# Finding the square that refutes an approximate density matrix: two C–H σ bonds and one C–N σ bond of dimethylamine with its C3–H10 bond stretched to 1.30 Å

Dimethylamine (C₂H₇N, SMILES CNC, with its heavy atoms numbered from the left), with its C3–H10 bond stretched from 1.09 to 1.30 Å. Bond lengths in Å: N–C3 1.45; C3–H9 1.10. We keep 6 electrons in 6 localized RHF/cc-pVDZ orbitals, and freeze the other 20. Filled in the mean field: 1 = σ(N–C3), 2 = σ(C3–H9), 3 = σ(C3–H10). Empty: 4 = σ*(C3–H10), 5 = σ*(C3–H9), 6 = σ*(N–C3). Only the repulsion integrals that round to at least 30 millihartree in size are kept, and the mean field of the others is included in h.

H = Σ h_pq E_pq + ½ Σ (pq|rs) (E_pq E_rs − δ_qr E_ps), where E_pq = a†_p↑ a_q↑ + a†_p↓ a_q↓. It is defined by these rounded integrals, in units of 5 millihartree, with h_pq = h_qp and (pq|rs) = (qp|rs) = (rs|pq). Any others are zero.
h11 = −622, h22 = −583, h33 = −541, h44 = −433, h55 = −415, h66 = −437, h12 = −20, h13 = −17, h16 = 55, h23 = −19, h24 = −12, h25 = −69, h26 = 14, h34 = −80, h35 = −11, h36 = 12, h45 = −4, h46 = −1, h56 = 3
(11|11) = 152, (11|22) = 79, (11|33) = 75, (11|44) = 80, (11|55) = 82, (11|66) = 135, (22|22) = 140, (22|33) = 76, (22|44) = 81, (22|55) = 126, (22|66) = 84, (33|33) = 125, (33|44) = 117, (33|55) = 78, (33|66) = 80, (44|44) = 120, (44|55) = 83, (44|66) = 85, (55|55) = 124, (55|66) = 87, (66|66) = 132
(16|16) = 33, (25|25) = 30, (34|34) = 31
(11|16) = 10, (11|25) = 18, (11|26) = −7, (11|34) = 20, (11|36) = −6, (22|16) = −18, (22|34) = 20, (22|35) = 6, (33|16) = −15, (33|24) = 6, (33|25) = 17, (44|16) = −17, (44|25) = 19, (55|16) = −18, (55|34) = 22, (66|25) = 21, (66|34) = 22
(16|25) = −7, (16|34) = −8, (25|34) = 8

Proved bounds are rounded outwards. Means, estimates and other approximate numbers below are rounded one at a time, so a list of them can miss its exact total in the last digit, and one that shows as zero may just be small.

Several common approximations to the lowest energy E of 6 electrons aren't the energy of any state, so they can fall below E. When one does, its one- and two-electron density matrices must give a negative mean to some operator that is really nonnegative. The aim is to find a simple one, a square |A|² = A†A, since the same squares are what a rigorous lower bound would need.

## A trial state

H is small enough to diagonalize numerically, so we use the ground state and its energy to choose a short trial state, allowing up to six configurations and 20 determinants in all. For an upper bound, mix these configurations, where |2↑↑↓↓0⟩ means a†_1↑ a†_1↓ a†_2↑ a†_3↑ a†_4↓ a†_5↓ acting on the vacuum, and so on:
φ1 = |222000⟩
φ2 = |220200⟩
φ3 = |022002⟩
φ4 = |202020⟩
φ5 = |2↑↑↓↓0⟩ − |2↑↓↑↓0⟩ − |2↓↑↓↑0⟩ + |2↓↓↑↑0⟩
φ6 = |↑2↑↓0↓⟩ − |↑2↓↑0↓⟩ − |↓2↑↓0↑⟩ + |↓2↓↑0↑⟩
The determinant |222000⟩ has the energy −2·622 − 2·583 − 2·541 + 152 + 140 + 125 + 4·79 + 4·75 + 4·76 = −2155. By the Slater–Condon rules, the lower triangle of ⟨φi|H + 2155|φj⟩ is
φ1: 0
φ2: 31, 251
φ3: 33, 0, 390
φ4: 30, 0, 0, 340
φ5: 32, 32, 0, 32, 1380
φ6: −32, −32, −32, 0, −56, 1488
Take ψ = 200 φ1 − 23 φ2 − 16 φ3 − 17 φ4 − 3 φ5 + 3 φ6. Then ⟨ψ|H + 2155|ψ⟩ = −404333 and ⟨ψ|ψ⟩ = 41146, so E ≤ −2155 − 404333/41146 ≤ −2164.82.

## Three approximations

For each excited configuration φk, let v be its matrix element with φ1, d its diagonal element in the matrix above, and s = ⟨φk|φk⟩. Second-order (Epstein–Nesbet) perturbation theory gives it the amplitude −v/d and lowers the energy by v²/d. Treating the excitations as independent solves each 2 × 2 problem with φ1 exactly, which lowers the energy by √((d/2s)² + v²/s) − d/2s. The coupled electron pair approximation CEPA(0) keeps the couplings between the excitations, and solves Σ_l K_kl t_l = −v_k, with K the excited configurations' block of the matrix above. Each excitation then lowers the energy by −v t. We confine all three methods to these configurations, which we picked from the single and double excitations of φ1 in the ground state.

| configuration | v | d | s | second order | independent | CEPA(0) t | −v t |
| --- | --- | --- | --- | --- | --- | --- | --- |
| φ2 | 31 | 251 | 1 | 3.829 | 3.772 | −0.11914 | 3.693 |
| φ3 | 33 | 390 | 1 | 2.792 | 2.773 | −0.08326 | 2.748 |
| φ4 | 30 | 340 | 1 | 2.647 | 2.627 | −0.08656 | 2.597 |
| φ5 | 32 | 1380 | 4 | 0.742 | 0.740 | −0.01775 | 0.568 |
| φ6 | −32 | 1488 | 4 | 0.688 | 0.687 | 0.0165 | 0.528 |

The energies are about −2165.70 from second-order perturbation theory, −2165.60 from independent excitations and −2165.13 from CEPA(0). Diagonalizing gives E ≈ −2165.46 (computed, not proved), so two of them are too low. Consider second-order perturbation theory.

## Its density matrices

For u = φ1 + t φk, and E₁ the energy of φ1, ⟨u|H − E₁|u⟩ is 2tv + t²d, which is −v²/d at t = −v/d. So the method's energy is Σ w ⟨u|H|u⟩ for these unnormalized vectors u and weights w, with the amplitudes rounded:
u1 = φ1 − 0.124 φ2, with w = 1
u2 = φ1 − 0.085 φ3, with w = 1
u3 = φ1 − 0.088 φ4, with w = 1
u4 = φ1 − 0.023 φ5, with w = 1
u5 = φ1 + 0.022 φ6, with w = 1
u6 = φ1, with w = −4.034397
The last weight makes Σ w ⟨u|u⟩ = 1. With these rounded amplitudes, taking the means of all one- and two-electron operators by the same rule gives the energy −2165.70 and the occupations (1.984, 1.982, 1.965, 0.035, 0.018, 0.016), after rounding. Only φ1 has a negative weight. So a square can be negative only if it is smaller on the other vectors, taken together, than on φ1, for their lengths.

## The search

Let P_pp = a_p↓ a_p↑ and P_pq = a_q↓ a_p↑ + a_p↓ a_q↑ remove singlet pairs, let R_pq = (√2 a_q↑ a_p↑, a_q↓ a_p↑ + a_q↑ a_p↓, √2 a_q↓ a_p↓) remove a triplet pair, and let S_pq = ½ a_p† σ a_q, with σ the Pauli matrices. Write P12 for P_pq with p = 1 and q = 2, and so on, and sum a vector's square over its components. Squares of the P and R make up the D condition, those of their adjoints the Q condition, and those of the E and S the G condition. In each of the six types P, R, P†, R†, E and S, start from an operator A that annihilates φ1, and an operator B that takes φ1, or another configuration, to the same place as A takes an excited configuration. The mean of |A + cB|² is least at c = −⟨A†B⟩/⟨B†B⟩, where it is ⟨A†A⟩ − ⟨A†B⟩²/⟨B†B⟩. To find such pairs, compute these means for every A that annihilates φ1 and every B of its type that doesn't, apart from the E_pp and S_pp.

Of the 32 pairs with |⟨A†B⟩| > 0.02 and ⟨B†B⟩ > 0.1, the table has the eight with the largest ⟨A†B⟩²/⟨B†B⟩, taking at most two of each type.

| A | B | ⟨A†A⟩ | ⟨A†B⟩ | ⟨B†B⟩ | least mean |
| --- | --- | --- | --- | --- | --- |
| P44 | P33 | 0.0154 | −0.1240 | 0.9806 | −0.0003 |
| P55 | P22 | 0.0077 | −0.0880 | 0.9901 | −0.0001 |
| P22† | P55† | 0.0077 | −0.0880 | 0.9901 | −0.0001 |
| P33† | P44† | 0.0154 | −0.1240 | 0.9806 | −0.0003 |
| E25 | E52 | 0.0197 | −0.1760 | 1.9845 | 0.0041 |
| E34 | E43 | 0.03886 | −0.24800 | 1.96925 | 0.0076 |
| S25 | S52 | 0.0116 | 0.1320 | 1.4852 | −0.0001 |
| S34 | S43 | 0.02306 | 0.18600 | 1.47086 | −0.0005 |

An operator can take part in several excitations, and then it needs a partner for each. So in each type, take up to ten operators from the leading pairs, and try every set of two to four of them that has an A and a B and is connected by means above 0.02 in size. The best set is the one whose matrix of means ⟨X†Y⟩ has the lowest eigenvalue, after a penalty for each extra operator. Of the 48 sets tried, here is the best in each type, unless it has only two operators, with the lower triangle of its matrix of means.

For moving an electron:
E25: 0.0197
E34: 0.0000, 0.0389
E43: −0.0920, −0.2480, 1.9692
E52: −0.1760, −0.0920, 0.0000, 1.9845
Before rounding, its lowest eigenvalue is about −0.0178.

## A negative square

Among the best sets of each type, the most negative eigenvalue is about −0.0178, and comes from moving an electron. Rounding its eigenvector gives the square
|E25 + 0.91 E34 + 0.16 E43 + 0.13 E52|²
Its matrix elements ⟨u|·|u⟩ in u1, u2, u3, u4, u5 and u6 are about 0.03877, 0.08561, 0.05512, 0.04171, 0.08837 and 0.08500. With their weights these add up to about −0.03334, and exact arithmetic confirms that the sum is negative. In ψ, which is a real state, the same square has the mean 0.00526.

## Result

So it is proved that no state, pure or mixed, has these density matrices: they break the G condition. The lowest eigenvalues of the whole D, Q and G matrices, in these operators, are about −0.0003, −0.0003 and −0.0288. Imposing all three conditions and minimizing gives a lower bound of about −2165.53 (computed, not proved), which rules out the approximate energy too, by 0.17.

# The same method for two C–H σ bonds and one C–N σ bond of dimethylamine with its C3–H10 bond stretched to 1.90 Å

Dimethylamine (C₂H₇N, SMILES CNC, with its heavy atoms numbered from the left), with its C3–H10 bond stretched from 1.09 to 1.90 Å. Bond lengths in Å: N–C3 1.45; C3–H9 1.10. We keep 6 electrons in 6 localized RHF/cc-pVDZ orbitals, and freeze the other 20. Filled in the mean field: 1 = σ(N–C3), 2 = σ(C3–H9), 3 = σ(C3–H10). Empty: 4 = σ*(C3–H10), 5 = σ*(C3–H9), 6 = σ*(N–C3). Only the repulsion integrals that round to at least 30 millihartree in size are kept, and the mean field of the others is included in h.

H = Σ h_pq E_pq + ½ Σ (pq|rs) (E_pq E_rs − δ_qr E_ps), where E_pq = a†_p↑ a_q↑ + a†_p↓ a_q↓. It is defined by these rounded integrals, in units of 5 millihartree, with h_pq = h_qp and (pq|rs) = (qp|rs) = (rs|pq). Any others are zero.
h11 = −606, h22 = −572, h33 = −435, h44 = −429, h55 = −395, h66 = −416, h12 = −22, h13 = −9, h16 = 48, h23 = −10, h25 = −59, h26 = 15, h34 = −93, h35 = −12, h45 = 2, h46 = 3, h56 = 3
(11|11) = 152, (11|22) = 79, (11|33) = 64, (11|44) = 77, (11|55) = 81, (11|66) = 135, (22|22) = 141, (22|33) = 66, (22|44) = 78, (22|55) = 127, (22|66) = 84, (33|33) = 95, (33|44) = 95, (33|55) = 65, (33|66) = 66, (44|44) = 103, (44|55) = 77, (44|66) = 80, (55|55) = 125, (55|66) = 86, (66|66) = 132
(16|16) = 34, (25|25) = 30, (34|34) = 31
(11|16) = 9, (11|25) = 18, (11|26) = −8, (11|34) = 23, (11|45) = −6, (22|16) = −18, (22|34) = 24, (22|35) = 6, (33|16) = −11, (33|25) = 12, (44|16) = −15, (44|25) = 18, (55|16) = −18, (55|34) = 24, (66|16) = 6, (66|25) = 20, (66|34) = 25
(16|25) = −7, (16|34) = −8, (25|34) = 9

Several common approximations to the lowest energy E of 6 electrons aren't the energy of any state, so they can fall below E.

## A trial state

H is small enough to diagonalize numerically, so we use the ground state and its energy to choose a short trial state, allowing up to six configurations and 20 determinants in all. For an upper bound, mix these configurations, where |2↑↑↓↓0⟩ means a†_1↑ a†_1↓ a†_2↑ a†_3↑ a†_4↓ a†_5↓ acting on the vacuum, and so on:
φ1 = |222000⟩
φ2 = |220200⟩
φ3 = |022002⟩
φ4 = |202020⟩
φ5 = |2↑↑↓↓0⟩ − |2↑↓↑↓0⟩ − |2↓↑↓↑0⟩ + |2↓↓↑↑0⟩
φ6 = |↑2↑↓0↓⟩ − |↑2↓↑0↓⟩ − |↓2↑↓0↑⟩ + |↓2↓↑0↑⟩
The determinant |222000⟩ has the energy −2·606 − 2·572 − 2·435 + 152 + 141 + 95 + 4·79 + 4·64 + 4·66 = −2002. By the Slater–Condon rules, the lower triangle of ⟨φi|H + 2002|φj⟩ is
φ1: 0
φ2: 31, 120
φ3: 34, 0, 388
φ4: 30, 0, 0, 342
φ5: 36, 36, 0, 36, 1128
φ6: −32, −32, −32, 0, −56, 1236
Take ψ = 50 φ1 − 11 φ2 − 4 φ3 − 4 φ4 − φ5 + φ6. Then ⟨ψ|H + 2002|ψ⟩ = −35784 and ⟨ψ|ψ⟩ = 2661, so E ≤ −2002 − 35784/2661 ≤ −2015.44.

## Three approximations

| configuration | v | d | s | second order | independent | CEPA(0) t | −v t |
| --- | --- | --- | --- | --- | --- | --- | --- |
| φ2 | 31 | 120 | 1 | 8.008 | 7.535 | −0.24784 | 7.683 |
| φ3 | 34 | 388 | 1 | 2.979 | 2.957 | −0.0863 | 2.934 |
| φ4 | 30 | 342 | 1 | 2.632 | 2.612 | −0.08557 | 2.567 |
| φ5 | 36 | 1128 | 4 | 1.149 | 1.144 | −0.02046 | 0.737 |
| φ6 | −32 | 1236 | 4 | 0.828 | 0.826 | 0.0163 | 0.522 |

The energies are about −2017.60 from second-order perturbation theory, −2017.07 from independent excitations and −2016.44 from CEPA(0). Diagonalizing gives E ≈ −2016.50 (computed, not proved), so two of them are too low. Consider second-order perturbation theory.

## Its density matrices

For u = φ1 + t φk, and E₁ the energy of φ1, ⟨u|H − E₁|u⟩ is 2tv + t²d, which is −v²/d at t = −v/d. So the method's energy is Σ w ⟨u|H|u⟩ for these unnormalized vectors u and weights w, with the amplitudes rounded:
u1 = φ1 − 0.258 φ2, with w = 1
u2 = φ1 − 0.088 φ3, with w = 1
u3 = φ1 − 0.088 φ4, with w = 1
u4 = φ1 − 0.032 φ5, with w = 1
u5 = φ1 + 0.026 φ6, with w = 1
u6 = φ1, with w = −4.088852
With these rounded amplitudes, taking the means of all one- and two-electron operators by the same rule gives the energy −2017.60 and the occupations (1.982, 1.980, 1.860, 0.140, 0.020, 0.018), after rounding. Only φ1 has a negative weight. So a square can be negative only if it is smaller on the other vectors, taken together, than on φ1, for their lengths.

## The search

Of the 32 pairs with |⟨A†B⟩| > 0.02 and ⟨B†B⟩ > 0.1, the table has the eight with the largest ⟨A†B⟩²/⟨B†B⟩, taking at most two of each type.

| A | B | ⟨A†A⟩ | ⟨A†B⟩ | ⟨B†B⟩ | least mean |
| --- | --- | --- | --- | --- | --- |
| P44 | P33 | 0.06656 | −0.25800 | 0.92664 | −0.0053 |
| P55 | P22 | 0.0077 | −0.0880 | 0.9882 | −0.0001 |
| P22† | P55† | 0.0077 | −0.0880 | 0.9882 | −0.0001 |
| P33† | P44† | 0.06656 | −0.25800 | 0.92664 | −0.0053 |
| E16 | E61 | 0.0209 | −0.1760 | 1.9845 | 0.0053 |
| E34 | E43 | 0.1467 | −0.5160 | 1.8669 | 0.0041 |
| S25 | S52 | 0.01162 | 0.13200 | 1.48224 | −0.0001 |
| S34 | S43 | 0.0998 | 0.3870 | 1.3900 | −0.0079 |

Of the 48 sets tried, here is the best in each type, unless it has only two operators, with the lower triangle of its matrix of means.

For moving an electron:
E25: 0.0237
E34: 0.0000, 0.1467
E43: −0.1280, −0.5160, 1.8669
E52: −0.1760, −0.1280, 0.0000, 1.9845
Before rounding, its lowest eigenvalue is about −0.0460.

## A negative square

Among the best sets of each type, the most negative eigenvalue is about −0.0460, and comes from moving an electron. Rounding its eigenvector gives the square
|E25 + E34 + 0.34 E43 + 0.15 E52|²
Its matrix elements ⟨u|·|u⟩ in u1, u2, u3, u4, u5 and u6 are about 0.06144, 0.27834, 0.24068, 0.16828, 0.28235 and 0.27620. With their weights these add up to about −0.09825, and exact arithmetic confirms that the sum is negative. In ψ, which is a real state, the same square has the mean 0.02495.

## Result

So it is proved that no state, pure or mixed, has these density matrices: they break the G condition. The lowest eigenvalues of the whole D, Q and G matrices, in these operators, are about −0.0049, −0.0049 and −0.0638. Imposing all three conditions and minimizing gives a lower bound of about −2016.80 (computed, not proved), which rules out the approximate energy too, by 0.80.

# The same method for two C–H σ bonds and one C–N σ bond of dimethylamine with its C3–H10 bond stretched to 2.80 Å

Dimethylamine (C₂H₇N, SMILES CNC, with its heavy atoms numbered from the left), with its C3–H10 bond stretched from 1.09 to 2.80 Å. Bond lengths in Å: N–C3 1.45; C3–H9 1.10. We keep 6 electrons in 6 localized RHF/cc-pVDZ orbitals, and freeze the other 20. Filled in the mean field: 1 = σ(N–C3), 2 = σ(C3–H9), 3 = σ(C3–H10). Empty: 4 = σ*(C3–H10), 5 = σ*(C3–H9), 6 = σ*(N–C3). Only the repulsion integrals that round to at least 30 millihartree in size are kept, and the mean field of the others is included in h.

H = Σ h_pq E_pq + ½ Σ (pq|rs) (E_pq E_rs − δ_qr E_ps), where E_pq = a†_p↑ a_q↑ + a†_p↓ a_q↓. It is defined by these rounded integrals, in units of 5 millihartree, with h_pq = h_qp and (pq|rs) = (qp|rs) = (rs|pq). Any others are zero.
h11 = −590, h22 = −558, h33 = −351, h44 = −406, h55 = −378, h66 = −398, h12 = −22, h13 = −3, h16 = 43, h23 = −2, h25 = −52, h26 = 15, h34 = −97, h35 = −15, h36 = 11, h45 = −4, h46 = 9, h56 = 4
(11|11) = 151, (11|22) = 80, (11|33) = 53, (11|44) = 76, (11|55) = 80, (11|66) = 135, (22|22) = 141, (22|33) = 55, (22|44) = 76, (22|55) = 127, (22|66) = 84, (33|33) = 77, (33|44) = 76, (33|55) = 54, (33|66) = 54, (44|44) = 89, (44|55) = 74, (44|66) = 78, (55|55) = 125, (55|66) = 84, (66|66) = 132
(16|16) = 34, (24|24) = 6, (25|25) = 30, (34|34) = 32
(11|16) = 9, (11|25) = 18, (11|26) = −8, (11|34) = 26, (11|36) = −6, (11|45) = −7, (22|16) = −18, (22|34) = 27, (22|35) = 7, (33|16) = −8, (33|25) = 8, (33|34) = −9, (44|16) = −14, (44|25) = 17, (44|34) = 9, (55|16) = −17, (55|34) = 26, (55|35) = 7, (66|16) = 6, (66|25) = 20, (66|34) = 27, (66|45) = −6
(16|25) = −7, (16|34) = −8, (25|34) = 9

Several common approximations to the lowest energy E of 6 electrons aren't the energy of any state, so they can fall below E.

## A trial state

H is small enough to diagonalize numerically, so we use the ground state and its energy to choose a short trial state, allowing up to six configurations and 20 determinants in all. For an upper bound, mix these configurations, where |22↑↓00⟩ means a†_1↑ a†_1↓ a†_2↑ a†_2↓ a†_3↑ a†_4↓ acting on the vacuum, and so on:
φ1 = |222000⟩
φ2 = |220200⟩
φ3 = |022002⟩
φ4 = |202020⟩
φ5 = |22↑↓00⟩ − |22↓↑00⟩
φ6 = |220↑↓0⟩ − |220↓↑0⟩
The determinant |222000⟩ has the energy −2·590 − 2·558 − 2·351 + 151 + 141 + 77 + 4·80 + 4·53 + 4·55 = −1877. By the Slater–Condon rules, the lower triangle of ⟨φi|H + 1877|φj⟩ is
φ1: 0
φ2: 32, 66
φ3: 34, 0, 385
φ4: 30, 0, 0, 340
φ5: 0, 36, 0, 0, 116
φ6: 0, −36, 0, 0, −2, 330
Take ψ = 50 φ1 − 22 φ2 − 4 φ3 − 4 φ4 + 5 φ5 − 2 φ6. Then ⟨ψ|H + 1877|ψ⟩ = −59284 and ⟨ψ|ψ⟩ = 3074, so E ≤ −1877 − 59284/3074 ≤ −1896.28.

## Three approximations

| configuration | v | d | s | second order | independent | CEPA(0) t | −v t |
| --- | --- | --- | --- | --- | --- | --- | --- |
| φ2 | 32 | 66 | 1 | 15.5152 | 12.9674 | −0.62703 | 20.0650 |
| φ3 | 34 | 385 | 1 | 3.0026 | 2.9795 | −0.088312 | 3.0026 |
| φ4 | 30 | 340 | 1 | 2.6471 | 2.6268 | −0.088235 | 2.6471 |
| φ5 | 0 | 116 | 2 | 0.0000 | 0.0000 | 0.193 | 0.0000 |
| φ6 | 0 | 330 | 2 | 0.0000 | 0.0000 | −0.067 | 0.0000 |

The energies are about −1898.16 from second-order perturbation theory, −1895.57 from independent excitations and −1902.71 from CEPA(0). Diagonalizing gives E ≈ −1899.38 (computed, not proved), so one of them is too low. Consider CEPA(0).

## Its density matrices

The linear equations make ⟨u|H − E₁|u⟩ stationary, for u = φ1 + Σ t φ and E₁ the energy of φ1, and its value is then Σ v t. So the method's energy is Σ w ⟨u|H|u⟩ for these unnormalized vectors u and weights w, with the amplitudes rounded:
u1 = φ1 − 0.627 φ2 − 0.088 φ3 − 0.088 φ4 + 0.193 φ5 − 0.067 φ6, with w = 1
u2 = φ1, with w = −0.492093
With these rounded amplitudes, taking the means of all one- and two-electron operators by the same rule gives the energy −1902.71 and the occupations (1.985, 1.985, 1.121, 0.870, 0.024, 0.015), after rounding. Only φ1 has a negative weight. So a square can be negative only if it is smaller on u1 than on φ1, for their lengths.

## The search

Of the 49 pairs with |⟨A†B⟩| > 0.02 and ⟨B†B⟩ > 0.1, the table has the eight with the largest ⟨A†B⟩²/⟨B†B⟩, taking at most two of each type.

| A | B | ⟨A†A⟩ | ⟨A†B⟩ | ⟨B†B⟩ | least mean |
| --- | --- | --- | --- | --- | --- |
| P34 | P33 | 0.1490 | 0.3860 | 0.5234 | −0.1357 |
| P44 | P33 | 0.3931 | −0.6270 | 0.5234 | −0.3580 |
| R14 | R13 | 2.6092 | 0.4319 | 3.3174 | 2.5530 |
| R24 | R23 | 2.6092 | 0.4319 | 3.3174 | 2.5530 |
| P33† | P44† | 0.4021 | −0.6270 | 0.5234 | −0.3490 |
| P34† | P44† | 0.1580 | −0.3860 | 0.5234 | −0.1267 |
| E34 | E43 | 0.9442 | −1.2540 | 1.1958 | −0.3708 |
| S34 | S43 | 0.59643 | 0.94050 | 0.78509 | −0.5302 |

Of the 82 sets tried, here is the best in each type, unless it has only two operators, with the lower triangle of its matrix of means.

For removing a triplet pair:
R24: 2.6092
R25: 0.2521, 0.0269
R23: 0.4319, −0.0776, 3.3174
Before rounding, its lowest eigenvalue is about −0.0018.

For adding a triplet pair:
R34†: 0.0269
R35†: −0.2521, 2.6092
R45†: −0.0776, −0.4319, 3.3174
Before rounding, its lowest eigenvalue is about −0.0018.

## A negative square

Among the best sets of each type, the most negative eigenvalue is about −0.2545, and comes from moving an electron with a spin matrix. Rounding its eigenvector gives the square
|S34 − 0.9 S43|²
Its matrix elements ⟨u|·|u⟩ in u1 and u2 are about 0.13734 and 1.21500. With their weights these add up to about −0.46055, and exact arithmetic confirms that the sum is negative. In ψ, which is a real state, the same square has the mean 0.27273.

## Result

So it is proved that no state, pure or mixed, has these density matrices: they break the G condition. The lowest eigenvalues of the whole D, Q and G matrices, in these operators, are about −0.2069, −0.2058 and −0.4029. Imposing all three conditions and minimizing gives a lower bound of about −1899.77 (computed, not proved), which rules out the approximate energy too, by 2.94.

# The same method for two C–H σ bonds of methylcyclopropane with its C4–H11 and C4–H12 bonds stretched to 1.80 Å

Methylcyclopropane (C₄H₈, SMILES CC1CC1, with its heavy atoms numbered from the left), with its C4–H11 and C4–H12 bonds stretched from 1.08 to 1.80 Å. We keep 4 electrons in 4 localized RHF/6-31G orbitals, and freeze the other 28. Filled in the mean field: 1 = σ(C4–H12), 2 = σ(C4–H11). Empty: 3 = σ*(C4–H12), 4 = σ*(C4–H11).

H = Σ h_pq E_pq + ½ Σ (pq|rs) (E_pq E_rs − δ_qr E_ps), where E_pq = a†_p↑ a_q↑ + a†_p↓ a_q↓. It is defined by these rounded integrals, in units of 5 millihartree, with h_pq = h_qp and (pq|rs) = (qp|rs) = (rs|pq). Any others are zero.
h11 = −305, h22 = −305, h33 = −248, h44 = −248, h12 = −20, h13 = −32, h14 = −6, h23 = −6, h24 = −32, h34 = −6
(11|11) = 100, (11|22) = 59, (11|33) = 100, (11|44) = 63, (22|22) = 100, (22|33) = 63, (22|44) = 100, (33|33) = 107, (33|44) = 69, (44|44) = 107
(12|12) = 3, (13|13) = 32, (14|14) = 4, (23|23) = 4, (24|24) = 32, (34|34) = 4
(11|12) = 4, (11|14) = −3, (11|23) = 7, (11|24) = 17, (22|12) = 4, (22|13) = 17, (22|14) = 7, (22|23) = −3, (33|12) = 3, (33|13) = 2, (33|14) = −3, (33|23) = 6, (33|24) = 20, (33|34) = −2, (44|12) = 3, (44|13) = 20, (44|14) = 6, (44|23) = −3, (44|24) = 2, (44|34) = −2
(12|13) = 5, (12|14) = 2, (12|23) = 2, (12|24) = 5, (12|34) = 1, (13|14) = 2, (13|23) = −1, (13|24) = 9, (13|34) = −4, (14|23) = 1, (14|24) = −1, (14|34) = 3, (23|24) = 2, (23|34) = 3, (24|34) = −4

Several common approximations to the lowest energy E of 4 electrons aren't the energy of any state, so they can fall below E.

## A trial state

H is small enough to diagonalize numerically, so we use the ground state and its energy to choose a short trial state, allowing up to six configurations and 20 determinants in all. For an upper bound, mix these configurations, where |02↑↓⟩ means a†_2↑ a†_2↓ a†_3↑ a†_4↓ acting on the vacuum, and so on:
φ1 = |2200⟩
φ2 = |2002⟩ + |0220⟩
φ3 = |↑↑↓↓⟩ + |↑↓↑↓⟩ − 2|↑↓↓↑⟩ − 2|↓↑↑↓⟩ + |↓↑↓↑⟩ + |↓↓↑↑⟩
φ4 = |20↑↓⟩ − |20↓↑⟩ + |02↑↓⟩ − |02↓↑⟩
φ5 = |↑↓20⟩ − |↓↑20⟩ + |↑↓02⟩ − |↓↑02⟩
φ6 = |2020⟩ + |0202⟩
The determinant |2200⟩ has the energy −2·305 − 2·305 + 100 + 100 + 4·59 − 2·3 = −790. By the Slater–Condon rules, the lower triangle of ⟨φi|H + 790|φj⟩ is
φ1: 0
φ2: 64, 270
φ3: −54, −96, 1986
φ4: 8, −40, −108, 600
φ5: 4, −36, −120, −24, 588
φ6: 8, 14, 12, −40, −36, 454
Take ψ = 200 φ1 − 43 φ2 + 3 φ3 − 5 φ4 − 3 φ5 − 3 φ6. Then ⟨ψ|H + 790|ψ⟩ = −650010 and ⟨ψ|ψ⟩ = 43960, so E ≤ −790 − 650010/43960 ≤ −804.78.

## Three approximations

| configuration | v | d | s | second order | independent | CEPA(0) t | −v t |
| --- | --- | --- | --- | --- | --- | --- | --- |
| φ2 | 64 | 270 | 2 | 15.170 | 13.767 | −0.23872 | 15.278 |
| φ3 | −54 | 1986 | 12 | 1.468 | 1.455 | 0.01292 | 0.698 |
| φ4 | 8 | 600 | 4 | 0.107 | 0.107 | −0.0287 | 0.230 |
| φ5 | 4 | 588 | 4 | 0.027 | 0.027 | −0.02086 | 0.083 |
| φ6 | 8 | 454 | 2 | 0.141 | 0.141 | −0.0148 | 0.118 |

The energies are about −806.91 from second-order perturbation theory, −805.50 from independent excitations and −806.41 from CEPA(0). Diagonalizing gives E ≈ −805.70 (computed, not proved), so two of them are too low. Consider CEPA(0).

## Its density matrices

The linear equations make ⟨u|H − E₁|u⟩ stationary, for u = φ1 + Σ t φ and E₁ the energy of φ1, and its value is then Σ v t. So the method's energy is Σ w ⟨u|H|u⟩ for these unnormalized vectors u and weights w, with the amplitudes rounded:
u1 = φ1 − 0.239 φ2 + 0.013 φ3 − 0.029 φ4 − 0.021 φ5 − 0.015 φ6, with w = 1
u2 = φ1, with w = −0.121848
With these rounded amplitudes, taking the means of all one- and two-electron operators by the same rule gives the energy −806.41 and the occupations (1.878, 1.878, 0.122, 0.122), after rounding. Only φ1 has a negative weight. So a square can be negative only if it is smaller on u1 than on φ1, for their lengths.

## The search

Of the 44 pairs with |⟨A†B⟩| > 0.02 and ⟨B†B⟩ > 0.1, the table has the eight with the largest ⟨A†B⟩²/⟨B†B⟩, taking at most two of each type.

| A | B | ⟨A†A⟩ | ⟨A†B⟩ | ⟨B†B⟩ | least mean |
| --- | --- | --- | --- | --- | --- |
| P33 | P11 | 0.0582 | −0.2390 | 0.9372 | −0.0027 |
| P44 | P22 | 0.0582 | −0.2390 | 0.9372 | −0.0027 |
| P11† | P33† | 0.0590 | −0.2390 | 0.9364 | −0.0020 |
| P22† | P44† | 0.0590 | −0.2390 | 0.9364 | −0.0020 |
| E13 | E31 | 0.11985 | −0.47800 | 1.87615 | −0.0019 |
| E24 | E42 | 0.11985 | −0.47800 | 1.87615 | −0.0019 |
| S13 | S31 | 0.0879 | 0.3585 | 1.4051 | −0.0036 |
| S24 | S42 | 0.0879 | 0.3585 | 1.4051 | −0.0036 |

Of the 266 sets tried, here is the best in each type, unless it has only two operators, with the lower triangle of its matrix of means.

For removing a singlet pair:
P33: 0.0582
P11: −0.2390, 0.9372
P12: 0.0420, 0.0084, 1.7629
Before rounding, its lowest eigenvalue is about −0.0036.

For adding a singlet pair:
P11†: 0.0590
P33†: −0.2390, 0.9364
P34†: −0.0580, −0.0131, 1.7661
Before rounding, its lowest eigenvalue is about −0.0038.

For moving an electron:
E13: 0.1198
E24: 0.0348, 0.1198
E31: −0.4780, −0.0780, 1.8762
E42: −0.0780, −0.4780, 0.0348, 1.8762
Before rounding, its lowest eigenvalue is about −0.0065.

For moving an electron with a spin matrix:
S13: 0.0879
S31: 0.3585, 1.4051
S41: 0.0435, −0.0098, 1.3205
Before rounding, its lowest eigenvalue is about −0.0049.

## A negative square

Among the best sets of each type, the most negative eigenvalue is about −0.0065, and comes from moving an electron. Rounding its eigenvector gives the square
|E13 + E24 + 0.29 E31 + 0.29 E42|²
Its matrix elements ⟨u|·|u⟩ in u1 and u2 are about 0.02685 and 0.33640. With their weights these add up to about −0.01414, and exact arithmetic confirms that the sum is negative. In ψ, which is a real state, the same square has the mean 0.02436.

## Result

So it is proved that no state, pure or mixed, has these density matrices: they break the G condition. The lowest eigenvalues of the whole D, Q and G matrices, in these operators, are about −0.0040, −0.0044 and −0.0082. Imposing all three conditions and minimizing gives a lower bound of about −806.09 (computed, not proved), which rules out the approximate energy too, by 0.32.